Delsarte–Yudin and Cohn–Woo three-point bounds for 71 particles on the sphere S⁵ with the Gaussian core exp(−2r²)

N = 71 classical particles lie on the unit sphere in ℝ⁶, and r is the chord between two. The energy E sums exp(−2r²) over all 2485 pairs, and E₀ is its minimum.

Bounds are rounded outwards (lower ones down, upper ones up). The percentages that pairs and triples leave or close come from the printed bounds, and shares of the slack are rounded so that they add up.

With t = x·y = 1 − r²/2, a pair has f(t) = exp(4t − 4). The zonal polynomials of S⁵ are P₁ = t, P₂ = (6t² − 1)/5, P₃ = (8t³ − 3t)/5, P₄ = (80t⁴ − 48t² + 3)/35, P₅ = (24t⁵ − 20t³ + 3t)/7, P₆ = (112t⁶ − 120t⁴ + 30t² − 1)/21, … By the addition theorem, each structure factor S_k = 1 + (2/71) Σ_pairs P_k(t) is a sum of squares. For h = Σ c_k P_k,
E = 2520.5 c₀ − 35.5 h(1) + Σ_pairs (f − h) + 35.5 Σ_(k≥1) c_k S_k,
so E₀ ≥ 2520.5 c₀ − 35.5 h(1) if h ≤ f and c₁, c₂, … ≥ 0.

Where should h touch f? The uniform moments are ⟨t^j⟩ = 0, 1/6, 0, 1/16, 0, 1/32, … If S₁ to S_m vanished, a particle's 70 partners would have Σ t^j = 71⟨t^j⟩ − 1 = −1, 65/6, −1, 55/16, −1, 39/32, … up to j = m. Rule m, the Gauss or Radau quadrature for these sums, puts w partners at each root t of a polynomial. As f's derivatives are nonnegative, its Hermite interpolant there is an h ≤ f. Each has c_k ≥ 0, and proves E₀ ≥ 35.5 Σ w f. The last column is the rule's own 1 + Σ w P_(m+1)(t), which no real configuration can make negative. All entries are calculated from the unrounded t and w.
m | polynomial | t (w) | f(t) | lower bound | S_(m+1)
1 | 70t + 1 | −0.014 (70) | 0.01730 | 42.9 | −13
2 | (t + 1)(414t − 59) | −1 (9.61), 0.143 (60.39) | 0.0003355, 0.03239 | 69.5 | −13
3 | 384t² + 30t − 59 | −0.433 (32.8), 0.355 (37.2) | 0.003241, 0.07573 | 103.7 | −3.9
4 | (t + 1)(472t² − 58t − 59) | −1 (2.21), −0.297 (38.01), 0.420 (29.78) | 0.0003355, 0.005574, 0.09839 | 111.55 | −3.1
5 | 352t³ + 120t² − 102t − 15 | −0.676 (10.88), −0.134 (35.45), 0.470 (23.67) | 0.001225, 0.01071, 0.1198 | 114.632 | 0.40
At m = 6 the rule needs w = −0.56 at t = −1. Rule 5 has S₇ = 3.5, S₈ = 1.7, S₉ = −1.0, S₁₀ = 0.81, S₁₁ = 1.6. Imposing S_k ≥ 0 up to k = 20 gives 114.791.

For an explicit h of degree 5, round the nodes to −0.7, −0.7, −0.1, −0.1, 0.5, 0.5 (doubled where h is tangent). Calculated unrounded and shown to 6 decimals, f's divided differences are
order 0: 0.001114, 0.001114, 0.012277, 0.012277, 0.135335, 0.135335
order 1: 0.004455, 0.018606, 0.049109, 0.205097, 0.541341
order 2: 0.023585, 0.050839, 0.259979, 0.560408
order 3: 0.045424, 0.174283, 0.500715
order 4: 0.107383, 0.272027
order 5: 0.137203
h = 0.001114 + 0.004455(t + 0.7) + 0.023585(t + 0.7)² + 0.045424(t + 0.7)²(t + 0.1) + 0.107383(t + 0.7)²(t + 0.1)² + 0.137203(t + 0.7)²(t + 0.1)²(t − 0.5)
= 0.018205 + 0.071107t + 0.137336t² + 0.214492t³ + 0.258306t⁴ + 0.137203t⁵
= 0.057238 + 0.177267 P₁ + 0.2436 P₂ + 0.205518 P₃ + 0.113009 P₄ + 0.040018 P₅.
Here f − h = (t + 0.7)²(t + 0.1)²(t − 0.5)² f⁽⁶⁾(ξ)/720 ≥ 0, h(1) = 0.83665 and E₀ ≥ 114.56.

Could real particles follow rule 5? Call its shells A, B, C. The polynomials ℓ_a = Σ ℓ_ak P_k that are 1 on shell a and 0 on the others are 0.1669 − 0.5399 P₁ + 1.3419 P₂, 0.461 − 0.6316 P₁ − 2.5465 P₂, 0.3721 + 1.1716 P₁ + 1.2047 P₂. Sums of their products would be uniform averages, so a pair in shell c, at t, would carry 71 Σ ℓ_ak ℓ_bk P_k(t)/n_k − ℓ_a(1)δ_bc − ℓ_b(1)δ_ac triangles with the other sides a and b, where n_k = 1, 6, 20 counts harmonics. The table uses the unrounded t and ℓ, and takes each triangle on one of its sides.
ab on c | Gram determinant | count
AA on A | −0.99 | −0.064
AB on A | −0.055 | 1.22
AC on A | 0.294 | 8.725
BB on A | 0.482 | 19.923
BC on A | 0.389 | 14.303
CC on A | −0.196 | 0.645
BB on B | 0.941 | 15.781
BC on B | 0.76 | 12.549
CC on B | 0.482 | 6.733
CC on C | 0.546 | 12.295
The count is negative for AA on A. The count is positive, although a negative determinant forbids the triangle, for AB on A and CC on A.

For three distinct particles x, y, z let u = x·y, v = x·z, p = y·z − uv and q = (1 − u²)(1 − v²). The zonal polynomials of the azimuths about x become Q₀ = 1, Q₁ = p, Q₂ = (5p² − q)/4, Q₃ = (7p³ − 3pq)/4, Q₄ = (21p⁴ − 14p²q + q²)/8, Q₅ = (33p⁵ − 30p³q + 5pq²)/8, … Averaged over triples, M_k[i, j] = 69⟨u^i v^j Q_k⟩ + ⟨u^(i+j) (1 − u²)^k⟩ is positive semidefinite, by the same addition theorem, and the Gram determinant requires q ≥ p². A semidefinite program adds this up to total degree D, and interval arithmetic verifies its bound.
D | moments | nearest shells t (w) with w > 0.06, uncertified | lower bound | seconds
10 | 66 | −0.73 (6.8), −0.42 (10.5), −0.08 (30), 0.48 (22.7) | no gain | 0.8
12 | 101 | −0.73 (6.8), −0.42 (10.6), −0.08 (29.9), 0.48 (22.7) | no gain | 1.1
14 | 146 | −0.72 (7.4), −0.38 (11.4), −0.07 (28.6), 0.48 (22.7) | 114.800 | 3.3
16 | 203 | −0.72 (7.6), −0.38 (9.6), −0.09 (29.8), 0.47 (23) | 114.827 | 11
At D = 14 and 16 the partners aren't all resolved into sharp shells. Each t is a group's mean, and the rms spread about the means is 0.02 and 0.06.

The best of 1000 numerical descents has, numerically, 36 kinds of site, with t from −0.857 to 0.626. Its verified energy gives 114.827 ≤ E₀ ≤ 115.198. Random positions average 146.15, so the correlation energy (the amount that the upper bound saves) is 30.95. Pairs alone leave 1.3% of the correlation energy. Triples close 0% of that at D = 10, 0% at D = 12, 2.2% at D = 14 and 8.8% at D = 16, leaving 1.2%.

At D = 16 the gain over pairs (uncertified) falls to 92% without q ≥ p², 92% without M₀, 30% without M₁, 21% without M₂, 30% without M₃, 52% without M₄ and 53% without M₅. These tests don't cover the other constraints. S₁ to S₉ are 0, 0, 0, 0.00039, 0, 0.78, 3.0, 1.4, 0 in the relaxed optimum (where 0 means under 10⁻⁴) and 3.0×10⁻⁷, 0.00017, 0.00029, 0.0029, 0.021, 1.3, 2.4, 0.93, 0.57 in the trial. On the trial, the certificate's slack comes from M₅ (31%), penalized triangles (21%), M₄ (18%), M₃ (11%), M₂ (7%) and smaller terms (12%).